18 free fermions in a floor plan of twelve rectangles

A B · · ·
C D E F G
H I J K L

The lettered columns are 2, 1, 2, 2 and 1 wide, and the rows, from the top, 3, 2 and 3 high. Spinless fermions fill the lowest 18 levels λₙ of the continuum −∇² in their union, which has hard walls. Bound each level and the total energy. How sharp is Yang's inequality?

Bounds are rounded outwards (lower ones down, upper ones up). Gaps and percentages come from the printed bounds.

With area 49, the Li–Yau bound on the sum is 2π×18²/49 ≥ 41.54. Cutting the region into rectangles, and freeing each side that isn't entirely wall, lowers every level. A rectangle's levels are π² times the sum of (half-waves/length)² along x and y:

piece | size | hard on | levels/π²
AB | 3×3 | left, right, top | (1/3)² + (1/6)² = 5/36; (1/3)² + (1/2)² = 13/36; (2/3)² + (1/6)² = 17/36; too high: (2/3)² + (1/2)² = 25/36
CDEFGHIJKL | 8×5 | left, right, bottom | (1/8)² + (1/10)² = 41/1600; (1/4)² + (1/10)² = 29/400; (1/8)² + (3/10)² = 169/1600; (3/8)² + (1/10)² = 241/1600; (1/4)² + (3/10)² = 61/400; (3/8)² + (3/10)² = 369/1600; (1/2)² + (1/10)² = 13/50; (1/8)² + (1/2)² = 17/64; (1/4)² + (1/2)² = 5/16; (1/2)² + (3/10)² = 17/50; (3/8)² + (1/2)² = 25/64; (5/8)² + (1/10)² = 641/1600; (5/8)² + (3/10)² = 769/1600; (1/2)² + (1/2)² = 1/2; (1/8)² + (7/10)² = 809/1600; too high: (1/4)² + (7/10)² = 221/400

Hard partitions raise every level:

piece | size | levels/π²
AB | 3×3 | (1/3)² + (1/3)² = 2/9; (1/3)² + (2/3)² = 5/9; (2/3)² + (1/3)² = 5/9; too high: (2/3)² + (2/3)² = 8/9
CDEFGHIJKL | 8×5 | (1/8)² + (1/5)² = 89/1600; (1/4)² + (1/5)² = 41/400; (1/8)² + (2/5)² = 281/1600; (3/8)² + (1/5)² = 289/1600; (1/4)² + (2/5)² = 89/400; (1/2)² + (1/5)² = 29/100; (3/8)² + (2/5)² = 481/1600; (1/8)² + (3/5)² = 601/1600; (1/2)² + (2/5)² = 41/100; (1/4)² + (3/5)² = 169/400; (5/8)² + (1/5)² = 689/1600; (3/8)² + (3/5)² = 801/1600; (5/8)² + (2/5)² = 881/1600; (3/4)² + (1/5)² = 241/400; (1/2)² + (3/5)² = 61/100; too high: (1/8)² + (4/5)² = 1049/1600

Crouzeix–Raviart levels μₙ on triangles of diameter at most h give 1/λₙ ≤ 1/μₙ + (0.1893h)² (Liu). This proves λ₂₀ ≥ 6.54, which lets the Lehmann–Goerisch method turn 19 piecewise polynomial Ritz functions into lower bounds. Level by level, there are four lower bounds and two upper ones:

n | ≥ cut | ≥ enclosing 8×8 box | ≥ Liu | ≥ Lehmann | ≤ Ritz | ≤ partitioned
1 | 0.252 | 0.308 | 0.524 | 0.52595 | 0.52596 | 0.549
2 | 0.715 | 0.771 | 0.942 | 0.94670 | 0.94671 | 1.012
3 | 1.042 | 0.771 | 1.391 | 1.40055 | 1.40056 | 1.734
4 | 1.370 | 1.233 | 1.745 | 1.75623 | 1.75624 | 1.783
5 | 1.486 | 1.542 | 1.837 | 1.84857 | 1.84858 | 2.194
6 | 1.505 | 1.542 | 2.172 | 2.18893 | 2.18895 | 2.196
7 | 2.276 | 2.004 | 2.776 | 2.80205 | 2.80206 | 2.863
8 | 2.566 | 2.004 | 2.849 | 2.87633 | 2.87635 | 2.968
9 | 2.621 | 2.621 | 3.288 | 3.32837 | 3.32840 | 3.708
10 | 3.084 | 2.621 | 3.736 | 3.78499 | 3.78506 | 4.047
11 | 3.355 | 2.775 | 3.904 | 3.95871 | 3.95879 | 4.170
12 | 3.564 | 3.084 | 4.161 | 4.21833 | 4.21844 | 4.251
13 | 3.855 | 3.084 | 4.364 | 4.42675 | 4.42688 | 4.941
14 | 3.954 | 3.855 | 4.776 | 4.85763 | 4.85788 | 5.435
15 | 4.660 | 3.855 | 4.956 | 5.03509 | 5.03539 | 5.484
16 | 4.743 | 4.009 | 5.348 | 5.44544 | 5.44577 | 5.484
17 | 4.934 | 4.009 | 5.757 | 5.87264 | 5.87387 | 5.947
18 | 4.990 | 4.472 | 5.828 | 5.94208 | 5.94429 | 6.021

Below, bracketing sums the cut and partitioned columns, and the finer Liu row and the last row sum theirs. The other rows are separate runs. Rows with a polynomial degree use Lehmann–Goerisch and Ritz, on meshes that are plain or graded towards the re-entrant corners. Liu's totals are compared with the last upper bound.

method | size | total ≥ | total ≤ | gap/upper | time
bracketing | 2 and 2 pieces | 50.9 | 64.8 | 21% | –
Liu, h = 1.0 | 352 edges | 50.00 | – | 18% | 60 ms
Liu, h = 0.25 | 5872 edges | 60.35 | – | 1.4% | 0.7 s
degree 2 | 105 functions | no bound, as Ritz value 19 is 7.350 | 65.52 | – | 6 ms
degree 3 | 250 functions | 58.4 | 61.6 | 5.2% | 30 ms
degree 3, graded | 352 functions | 58.8 | 61.6 | 4.5% | 30 ms
degree 5, graded | 1306 functions | 61.2153 | 61.2202 | 0.0080% | 70 ms

In the plane, Yang's second inequality limits each level to three times the mean of those before it. For n = 2 to 18, the Ritz values make that at most 1.58, 2.21, 2.88, 3.48, 3.89, 4.34, 4.92, 5.38, 5.90, 6.44, 6.94, 7.41, 7.87, 8.35, 8.80, 9.27, 9.76. It comes closest at n = 7, where Lehmann's bound is 65% of the limit.